The fifth heavy-hole miniband of a Ge/SiGe superlattice with eight layers in 19.5 nm

At zero in-plane momentum, a heavy hole's envelope u(z) has H = −(d/dz) p (d/dz) + V, with p = (38.1/m) meV nm² for a relative mass m. These model layers repeat without end:

layer | material | d (nm) | V (meV) | m
1 | Si0.3Ge0.7 | 1.2 | 210 | 0.22
2 | Ge | 5 | 0 | 0.2
3 | Si0.3Ge0.7 | 2 | 210 | 0.22
4 | Ge | 3.5 | 0 | 0.2
5 | Si0.3Ge0.7 | 0.8 | 210 | 0.22
6 | Ge | 3.5 | 0 | 0.2
7 | Si0.3Ge0.7 | 0.5 | 210 | 0.22
8 | Ge | 3 | 0 | 0.2

Enclose miniband 5 for all Bloch vectors, in meV.

All bounds are rounded outwards (lower ones down, upper ones up). Widths, gaps and percentages come from the printed bounds.

A free (Neumann) cut lets u jump, so it can only lower the levels. A hard (Dirichlet) one forces u = 0, and can only raise them. Neither leaves any dependence on the Bloch vector. Cutting all eight interfaces leaves boxes with levels V + p(jπ/d)², from j = 0 if free and j = 1 if hard. Here p ≈ 173.18, 190.5, 173.18, 190.5, 173.18, 190.5, 173.18, 190.5 and pπ²/d² ≈ 1187, 75.21, 427.3, 153.5, 2671, 153.5, 6837, 208.9. Rounded outwards, the free levels start 0, 0, 0, 0, 75, 153 and the hard ones 76, 154, 154, 209, 301, 614.

Cutting through the middles of layers 1, 3, 5 and 7 leaves four wells.

between layers | lowest free levels ≥ | lowest hard levels ≤
1 and 3 | 29.6, 118.8, 263.1 | 46.2, 184.1, 411.7
3 and 5 | 40.3, 177.3 | 84.5, 334.9
5 and 7 | 27.1, 168.4 | 107.6, 430.9
7 and 1 | 36.4, 209.3 | 127.2, 509.1

Sorted, these put miniband 5 in [118.8, 184.1] and miniband 6 above 168.4, which doesn't separate them.

Each level is certified by a count. A layer's solution with end values u and w gives ⟨H − E⟩ = a(u² + w²) − 2buw, where q = √(|E − V|/p), a = pq cot qd and b = pq/sin qd (hyperbolic if E < V). Adding these forms gives an exact Schur complement, a cyclic matrix in which neighbouring interfaces couple by −b (the last by +b if u is antiperiodic). So the levels below E number Σ ⌊qd/π⌋, over layers with E > V, plus that matrix's negative pivots (Wittrick–Williams).

By Floquet theory the bottom of miniband 5 is the fifth periodic level. At E = 143.3, with p and q unrounded in the later columns:

layer | E − V | q | qd | a | b
1 | −66.7 | 0.6206 | 0.745 | 170.06 | 131.79
2 | 143.3 | 0.8673 | 4.337 | 65.19 | −177.62
3 | −66.7 | 0.6206 | 1.241 | 127.07 | 67.79
4 | 143.3 | 0.8673 | 3.036 | −1552.88 | 1561.65
5 | −66.7 | 0.6206 | 0.496 | 233.98 | 207.83
6 | 143.3 | 0.8673 | 3.036 | −1552.88 | 1561.65
7 | −66.7 | 0.6206 | 0.310 | 357.41 | 340.87
8 | 143.3 | 0.8673 | 2.602 | −275.85 | 321.55

From the interface before layer 1, the diagonal is −105.79, 235.25, 192.26, −1425.81, −1318.90, −1318.90, −1195.47, 81.56 and the corner entry −321.55. These rounded entries have pivots −106, 399, 113, −1466, 344, −1444, 493, 1.3, of the same signs as the exact ones, so the count is 1 + 3 = 4 and the bottom is above 143.3.

The top of miniband 5 is the fifth antiperiodic level. At E = 151.2:

layer | E − V | q | qd | a | b
1 | −58.8 | 0.5827 | 0.699 | 167.106 | 133.196
2 | 151.2 | 0.8909 | 4.454 | 44.766 | −175.521
3 | −58.8 | 0.5827 | 1.165 | 122.646 | 69.706
4 | 151.2 | 0.8909 | 3.118 | −7237.081 | 7239.071
5 | −58.8 | 0.5827 | 0.466 | 231.935 | 208.832
6 | 151.2 | 0.8909 | 3.118 | −7237.081 | 7239.071
7 | −58.8 | 0.5827 | 0.291 | 356.109 | 341.512
8 | 151.2 | 0.8909 | 2.673 | −335.025 | 375.560

From the interface before layer 1, the diagonal is −167.919, 211.872, 167.412, −7114.435, −7005.146, −7005.146, −6880.972, 21.084 and the corner entry 375.560. These rounded entries have pivots −168, 318, 70.4, −7183, 290, −7156, 443, −2.3, of the same signs as the exact ones, so the count is 1 + 4 = 5 and the top is below 151.2.

Bisecting on the same count gives the levels for each choice of cut:

cut at | bottom ≥ | top ≤ | excess over the last row's width | time
every interface | 75 | 301 | 2794% | –
every barrier | 118.8 | 184.1 | 736% | 1.1 s
middle of layer 1 only | 128.3 | 164.6 | 365% | 0.1 s on average
middle of layer 2 only | 97.9 | 152.4 | 598% | –
middle of layer 3 only | 137.8 | 159.0 | 171% | –
middle of layer 4 only | 101.1 | 193.2 | 1079% | –
middle of layer 5 only | 143.34 | 151.32 | 2.2% | –
middle of layer 6 only | 101.5 | 189.8 | 1031% | –
middle of layer 7 only | 142.1 | 155.5 | 72% | –
middle of layer 8 only | 105.7 | 188.2 | 956% | –
no cut | 143.34 | 151.15 | – | 0.2 s

The free cut in layer 1 loses about 15 at the bottom. Adding γu² just after it and subtracting γu² just before it changes nothing in the uncut crystal, but makes the bound 138.98 at γ = 76, 143.34 at γ = 150 and 125.26 at γ = 300 meV nm. These γ are chosen from the uncut crystal's edge state, as about half, once and twice its p(du/dz)/u ≈ 151 there.

With no cut, the bottom is also at most 143.35 and the top at least 151.14, so the width lies in [7.79, 7.81]. Miniband 4 ends in [96.23, 96.24], so the gap below lies in [47.10, 47.12]. Miniband 6 starts in [195.55, 195.56], so the gap above lies in [44.40, 44.42].